The dipole moment μ_z of LiBe from energy bounds alone

LiBe has a bond of 2.57 Å, with z pointing from Li to Be. Ĥ is the Coulomb Hamiltonian of 3 electrons in all 26 cc-pVDZ orbitals outside a frozen core of 4 electrons, where Hartree–Fock (ROHF) fills 3σ² 4σ¹. Its rounded integrals define a finite-basis problem, not the continuum one. Energies are in mEh, with totals counted from E(ROHF) = −22.003 Eh. The lowest spin-averaged Fock levels are 3σ −287 (61% on Be), 4σ −53 (82% on Be), 5σ 20 (88% on Li), 1π 29 (88% on Li), 6σ 81 and 2π 105. Percentages are uncertified weights of orbitals on atoms and, below, of vectors in excitations i → a of the ROHF determinant (only the largest are listed).

ψ is the lowest of 1628 ²A₁ states (in C₂v), and A is the dipole moment μ_z, Σqz over all charges q, about the centre of nuclear charge (in D). Operators are projected on these states. Enclose ⟨A⟩ in ψ from the concavity of the lowest energy of Ĥ + λA, using a sharp floor under the second level and these trial states, found anew at each λ in fixed orbitals: Ritz vectors in the Hartree–Fock determinant's Krylov spaces. Bounds are rounded outwards. Widths are taken from the printed bounds; other table entries, intermediate steps and diagnostics use unrounded values.

As exceptions, the worked example's bounds on ⟨A⟩, its δ, each λ* and ratios quoted in the text come from the printed numbers. The Ritz bound U is rounded up, and Temple's L down.

Shell by shell, ROHF gives 3.535 (frozen electrons) − 2×1.631 (3σ) − 5.188 (4σ) ≈ −4.92. A's spectrum lies between A₋ = −33.5 and A₊ = 55.1. With ψ as a trial state, the lowest ²A₁ level of Ĥ + λ(A + 4.9) obeys E₀(λ) ≤ E₀(0) + λ(⟨A⟩ + 4.9). So ⟨A⟩ is enclosed by a Ritz bound U ≥ E₀(0) and Temple's L = E − σ²/(β − E) ≤ E₀(±λ), where E and σ are a trial state's mean energy and spread. β is the second level (at λ = 0, 60% 4σ → 5σ) rounded down, and is proved by an untimed Cholesky factorization after lifting the lowest state. λ is in mEh per D.

Krylov 6 (6 functions) has U = −52.28. At λ = 2, L = −53.166 − 14.758²/(5 + 53.166) ≈ −56.92, so ⟨A⟩ ≥ −4.9 + (−56.92 + 52.28)/2 ≈ −8. At λ = −1, L = −53.439 − 25.076²/(−16 + 53.439) ≈ −70.24, so ⟨A⟩ ≤ −4.9 + (−52.28 + 70.24)/1 ≈ 14.
λ | E | σ | β | L | ⟨A⟩
−5 | −76.27 | 81.6 | −34 | −233.95 | ≤ 32
−2 | −56.01 | 36.0 | −22 | −94.15 | ≤ 17
−1 | −53.44 | 25.1 | −16 | −70.24 | ≤ 14
−0.5 | −52.71 | 21.0 | −13 | −63.84 | ≤ 19
−0.2 | −52.42 | 19.1 | −11 | −61.20 | ≤ 40
0 | −52.28 | 17.9 | −10 | −59.91 | –
0.5 | −52.14 | 15.8 | −6 | −57.58 | ≥ −16
1 | −52.25 | 14.7 | −2 | −56.53 | ≥ −10
2 | −53.17 | 14.8 | 5 | −56.92 | ≥ −8
5 | −61.11 | 24.0 | 25 | −67.80 | ≥ −9
10 | −88.34 | 33.7 | 27 | −98.19 | ≥ −10

Summed over excited states, the uncertified curvature −E₀″(0) is χ = 2×6.59²/45 (60% 4σ → 5σ) + 2×3.88²/111 (54% 3σ → 4σ) + … ≈ 2.36. If the uncertainty δ = U − L(0) = 7.63 and χ stayed constant, ±λ would give a width of 2δ/λ + χλ, which is least, 12, at λ* = √(15.26/2.36) ≈ 2.5. At the two best λ, though, E − L is 3.7 and 17. Of the actual 22, rounding aside, about 70% comes from the errors of L, 16% from curvature and the rest from the error of U. Upper bounds E cannot replace L: doing so at λ = ±1 would claim [−4.86, −3.75], and miss the true −2.76.

For each trial space, trying round λ in a range set by λ*, the excitation gap and A's spread, and with the width in units of 2.16, the distance from ROHF's −4.92 to the uncertified true −2.76:
trial | dimension | ms each | δ | λ* | best λ tried | lower | upper | width
ROHF | 1 | <0.1 | no bound, as E > β | – | – | – | – | –
Krylov 2 | 2 | 2 | 350 | 17 | 10, −2 | −27 | A₊ | 38
Krylov 4 | 4 | 4 | 24 | 4.5 | 5, −2 | −11 | 21 | 15
Krylov 6 | 6 | 6 | 7.6 | 2.5 | 2, −1 | −8 | 14 | 10
Krylov 8 | 8 | 8 | 7.0 | 2.4 | 2, −10 | −6 | 11 | 7.9
Krylov 12 | 12 | 12 | 0.84 | 0.84 | ±1 | −4.2 | −0.4 | 1.8
Krylov 16 | 16 | 15 | 0.067 | 0.24 | ±0.2 | −3.4 | −2.1 | 0.60
Krylov 24 | 24 | 23 | 3.2×10⁻⁵ | 0.0052 | ±0.005 | −2.770 | −2.744 | 0.012

From Krylov 6 to Krylov 24, δ shrinks 240000-fold and the width 850-fold. The ROHF value, −4.9156, is first excluded by Krylov 12, and Krylov 24 proves that correlation in this space raises ⟨A⟩ by 2.145 to 2.172 D. ⟨A⟩ is negative, as Krylov 12 is the first to prove, so that the Be end is the negative one. Of the uncertified shift, 2.16, changes of occupation (chiefly 3σ −0.183, 4σ −0.053, 5σ +0.060, 1π +0.028 and 2π +0.065) supply 1.61. The other 0.55 is off-diagonal, A_pq times the density matrix, with its largest terms from 4σ–5σ (2×5.64×0.171 ≈ 1.9), 3σ–4σ (2×4.51×(−0.112) ≈ −1.0) and 1π–2π (4×5.81×(−0.0193) ≈ −0.45).

Varying Li–Be, with new orbitals but λ kept near its best value above, Krylov 24 gives:
Li–Be | ROHF value | β − U | δ | λ | lower | upper
2.20 Å | −4.89 | 44 | 0.00011 | ±0.01 | −3.337 | −3.295
2.57 Å | −4.92 | 44 | 3.2×10⁻⁵ | ±0.005 | −2.770 | −2.744
3.50 Å | 0.48 | 54 | 2.9×10⁻⁶ | ±0.002 | −0.6366 | −0.6291
4.10 Å | 0.3 | 61 | 5.8×10⁻⁷ | ±0.002 | −0.1796 | −0.1752

So ⟨A⟩ rises at each step from 2.20 Å to 4.10 Å.